Bound states of a waveguide link with two leads

· · ↑
A B C
· · ↓

The lettered columns are 1, 1 and 2 wide, and the row is 1 high. Each arrow continues its row or column to infinity. With hard walls, bound the eigenvalues λₙ of −∇² below the continuum.

Bounds are rounded outwards (lower ones down, upper ones up). Gaps and binding energies come from the printed numbers.

The leads are 2 wide, so the continuum's edge is π²/4 = 2.467401. Cutting off the leads and separating these pieces, with Neumann conditions on all sides that aren't entirely wall, can only lower any level that lies below the edge:

piece | size | hard on | levels/π²
AB | 2×1 | left, bottom, top | too high: (1/4)² + 1 = 17/16
C | 2×1 | right | (1/4)² + 0 = 1/16; too high: (3/4)² + 0 = 9/16

With one value below 1/4, at most one level lies there. Hard walls around ABC give 17/16, too high to show binding.

Cut each lead off. A hard wall at the cut raises the levels. A Robin wall with the coefficient κ = √(t − ε), where t is that lead's threshold, can only lower any level that lies below the energy ε. With ε at the edge, finite elements (Lehmann–Goerisch from below, Ritz from above) bracket the count:

lead kept, in widths | Robin levels ≥ | hard levels ≤ | count | time
0 | 1.982, 7.558 | 10.49 | 0 to 1 | 0.3 s
1/2 | 2.320, 3.554 | 3.276 | 0 to 1 | 0.2 s
3/2 | 2.394, 2.668 | 2.537 | 0 to 1 | 0.2 s

Putting ε at the level gives the lower bound below, and trial tails that decay at the rate κ give the upper one. Binding is the edge minus the upper bound.

n | κ | lower | upper | binding/edge | gap/binding
1 | 0.1992 | 2.42766 | 2.42771 | 1.61% | 0.13%

So exactly one level lies below the edge, and the hard walls miss it. The maps give the trial probabilities in percent (uncertified).

n = 1, with 82% in the leads:
<1 <1 18